Quantum Max Cut on a graph with 6 vertices and 13 edges, with weights

On 6 qubits, hᵢⱼ = (1 − SWAPᵢⱼ)/2 projects on a singlet. Bound the top eigenvalue λ of Σ w hᵢⱼ over the 13 edges:
w = 3 on 1–2, 1–4, 2–6, 4–6
w = 1 on 1–3, 1–5, 2–3, 2–5, 3–4, 3–5, 3–6, 4–5, 5–6

Bounds are rounded outwards (lower ones down, upper ones up). Percentages come from the printed bounds, and the share of λ that the matching achieves is rounded down.

Any state's score bounds λ from below. A maximum cut, {1,5,6} | {2,3,4}, misses 1–5, 2–3, 3–4, 5–6, and scores 17/2 as a product state. Singlets on the matching 1–4, 2–6, 3–5 leave 1/4 on the other edges, and score 7 + 14/4 = 10.5.

From above, a star of d edges has Σh ≤ (d+1)/2, so the positive parts of 2⟨h⟩ − 1 form a fractional matching. Its dual, yᵢ + yⱼ ≥ w with y = 2 on {1,6} and 1 on {2,3,4} (0 elsewhere), gives λ ≤ (21 + 7)/2 = 14.

Squares of Hermitian operators are nonnegative, and expand by h² = h and {hᵢⱼ, hᵢₖ} = (hᵢⱼ + hᵢₖ − hⱼₖ)/2. Images are under the 16 symmetries generated by (2 4), (3 5) and (1 2)(4 6).
  (2 − (h₁₂ + h₁₃ + h₁₄ + h₁₅))² = 4 − 1.5(h₁₂ + h₁₃ + h₁₄ + h₁₅) − 0.5(h₂₃ + h₂₄ + h₂₅ + h₃₄ + h₃₅ + h₄₅), weight 8, 4 images
  (3 − 2(h₁₂ + h₁₄))² = 9 − 6(h₁₂ + h₁₄) − 2h₂₄, weight 3, 4 images
The weighted sum is ≥ 0, with constant 4×8×4 + 4×3×9 = 236. Dropping non-edges, each coefficient of −h should reach 20w:
  1–2, 1–4, 2–6, 4–6: 2×8×1.5 + 2×3×6 = 60
  8 edges like 1–3: 8×1.5 + 2×8×0.5 = 20
  3–5: 4×8×0.5 = 16, short by 4
Since h ≤ 1, λ ≤ (236 + 4)/20 = 12.

An eigenstate of total spin 0 attains this, so λ = 12 exactly, and the stars are 17% off. At level k of a hierarchy, a semidefinite program finds the best sum of squares of degree-k polynomials in Paulis or swaps:
  Pauli level 1 (4 moments): λ ≤ 15.0001, 25% off
  swap level 1 (12 moments): λ ≤ 12.00001, <0.001% off

Total spin 3 scores 0. For each lower total spin S, the top eigenvalue, and its bound from swap level 1 with ⟨hS²⟩ = S(S+1)⟨h⟩ imposed:
  S = 2, irrep [5,1], dimension 6 − 1 = 5: 7; bound 7.001
  S = 1, irrep [4,2], dimension 15 − 6 = 9: 11; bound 11.001
  S = 0, irrep [3,3], dimension 20 − 15 = 5: 12; bound 12.001
Only S = 0 has a bound reaching λ.

By the printed squares alone, the matching achieves 10.5/12 ≥ 87.5% of λ.